Two qubits with YY coupling, and two modes with longitudinal and bond coupling

With Pauli matrices X, Y, Z and untruncated oscillators a and b, in units of a's quantum,
H = 0.5(Z₁ + Z₂) − 0.25Y₁Y₂ + a†a + 1.5b†b + 0.3(Z₁ + Z₂)(a + a†) + 0.4Y₁Y₂(b + b†).
Bound the ground energy E from below, by sums of squares and by constraints on the ground state's moments.

Bounds are rounded outwards (lower ones down, upper ones up). Gaps and percentages come from the printed numbers, unless stated otherwise.

H is real and commutes with Z₁Z₂ and the relabelling (2 → 1, 1 → 2). A Ritz state with up to 8 quanta gives E ≤ −1.41693949, which is S ≈ 0.386 below the uncoupled level at −1.031. Dropping the squares A†A with A = 0.3(Z₁ + Z₂) + a and 1.5A†A with A = (4/15)Y₁Y₂ + b leaves −43/150 + 0.5(Z₁ + Z₂) − 0.25Y₁Y₂ − 0.18Z₁Z₂, so E ≥ −1.4975, a gap of 0.21 S.

Any other squares A†A may be dropped too, if what remains acts on the qubits alone. Letting A combine a, a†, b, b† and qubit operators of the same symmetry gives −1.4296, closing 84% of that gap. Further terms in A, the best pair first, with the runners-up in brackets:
X₁X₂b and X₁X₂b†: −1.4201, 96% closed (in their place, the pair with Y₁Y₂b would reach about −1.4201 and that with X₁X₂a −1.4205).

Allowing every A that is linear in the oscillators is the same as minimizing ⟨H⟩ over moments of degree 2 with all ⟨A†A⟩ ≥ 0, and gives −1.417016. An eigenstate also has ⟨[H, O]⟩ = 0, which that optimum violates. Of the most violated cases, these four gain most, with shares from unrounded bounds:
[H, X₁X₂a] = 0.3i(X₁Y₂ + Y₁X₂) − X₁X₂a + i(X₁Y₂a + Y₁X₂a) + 0.6i(X₁Y₂a² + X₁Y₂a†a + Y₁X₂a² + Y₁X₂a†a) has the mean 0.0024. Imposed alone, it closes 1.6% of what is left.
[H, Y₁Y₂a] = −0.3i(X₁Y₂ + Y₁X₂) − i(X₁Y₂a + Y₁X₂a) − Y₁Y₂a − 0.6i(X₁Y₂a² + X₁Y₂a†a + Y₁X₂a² + Y₁X₂a†a) has the mean −0.0024. Imposed alone, it closes 1.6% of what is left.
[H, iX₁Y₂a] = 0.3(X₁X₂ − Y₁Y₂) − 0.5Z₁a + X₁X₂a − Y₁Y₂a − iX₁Y₂a + 0.8(Z₁ab + Z₁b†a) + 0.6(X₁X₂a² + X₁X₂a†a − Y₁Y₂a² − Y₁Y₂a†a) has the mean −0.0025. Imposed alone, it closes under 1% of what is left.
[H, X₁X₂b] = 0.4Z₁Z₂ − 1.5X₁X₂b + i(X₁Y₂b + Y₁X₂b) + 0.6i(X₁Y₂ab + X₁Y₂a†b + Y₁X₂ab + Y₁X₂a†b) has the mean −0.0010. Imposed alone, it closes under 1% of what is left.
A ground state has ⟨O†[H, O]⟩ ≥ 0 as well, since O cannot lower its energy. The cases that limit the fourth moments are
O = a²: ⟨0.6(Z₁a†²a + Z₂a†²a) + 2a†²a²⟩ ≤ 0.
O = ab: ⟨0.3(Z₁a†b†b + Z₂a†b†b) + 0.4Y₁Y₂a†b†a + 2.5a†b†ab⟩ ≤ 0.
O = b²: ⟨0.8Y₁Y₂b†²b + 3b†²b²⟩ ≤ 0.

In the table O runs over the products whose commutator fits the degree, and ⟨Oᵢ†[H, Oⱼ]⟩ is a positive matrix.
constraints | moments | lower bound | gap/S | time
degree 2: squares | 50 | −1.417016 | 2.0e-4 | 10 ms
and [H, O] | 50 | −1.417005 | 1.7e-4 | 20 ms
and O†[H, O] | 50 | −1.417005 | 1.7e-4 | 30 ms
degree 4: squares alone | 221 | −1.417015 | 2.0e-4 | 0.1 s
and O†[H, O] for O = a², ab, b² | 221 | −1.4169421 | 6.8e-6 | 0.1 s
and [H, O] | 221 | −1.4169411 | 4.2e-6 | 0.1 s
and O†[H, O] | 221 | −1.41693957* | 2.1e-7 | 0.4 s
*Proved, but the solver was too inaccurate to tell whether these constraints give more.
Squares of degree 4 alone gain nothing beyond numerical accuracy, as their quartic terms cannot cancel. The solver's residuals are bounded with the ground state's ‖aᵏψ‖ ≤ 0.6ᵏ and ‖bᵏψ‖ ≤ (4/15)ᵏ, which follow from taking those powers for O. Maximizing ⟨H⟩ under the last row's constraints gives E ≤ −1.4169394 with no trial state.

With ⟨H⟩ held below the Ritz bound, the sixth row encloses these moments of the equal mixture of ground states:
moment | first row's optimum (uncertified) | proved
⟨Z₁⟩ | −0.967 | [−0.9674, −0.9673]
⟨Y₁Y₂⟩ | 0.176 | [0.1757, 0.1758]
⟨Z₁a⟩ | −0.571 | [−0.5706, −0.5705]
⟨Y₁Y₂b⟩ | −0.094 | [−0.0936, −0.0935]
⟨a²⟩ | 0.342 | [0.3423, 0.3424]
⟨a†a⟩ | 0.338 | [0.3383, 0.3384]
⟨b†b⟩ | 0.010 | [0.0103, 0.0104]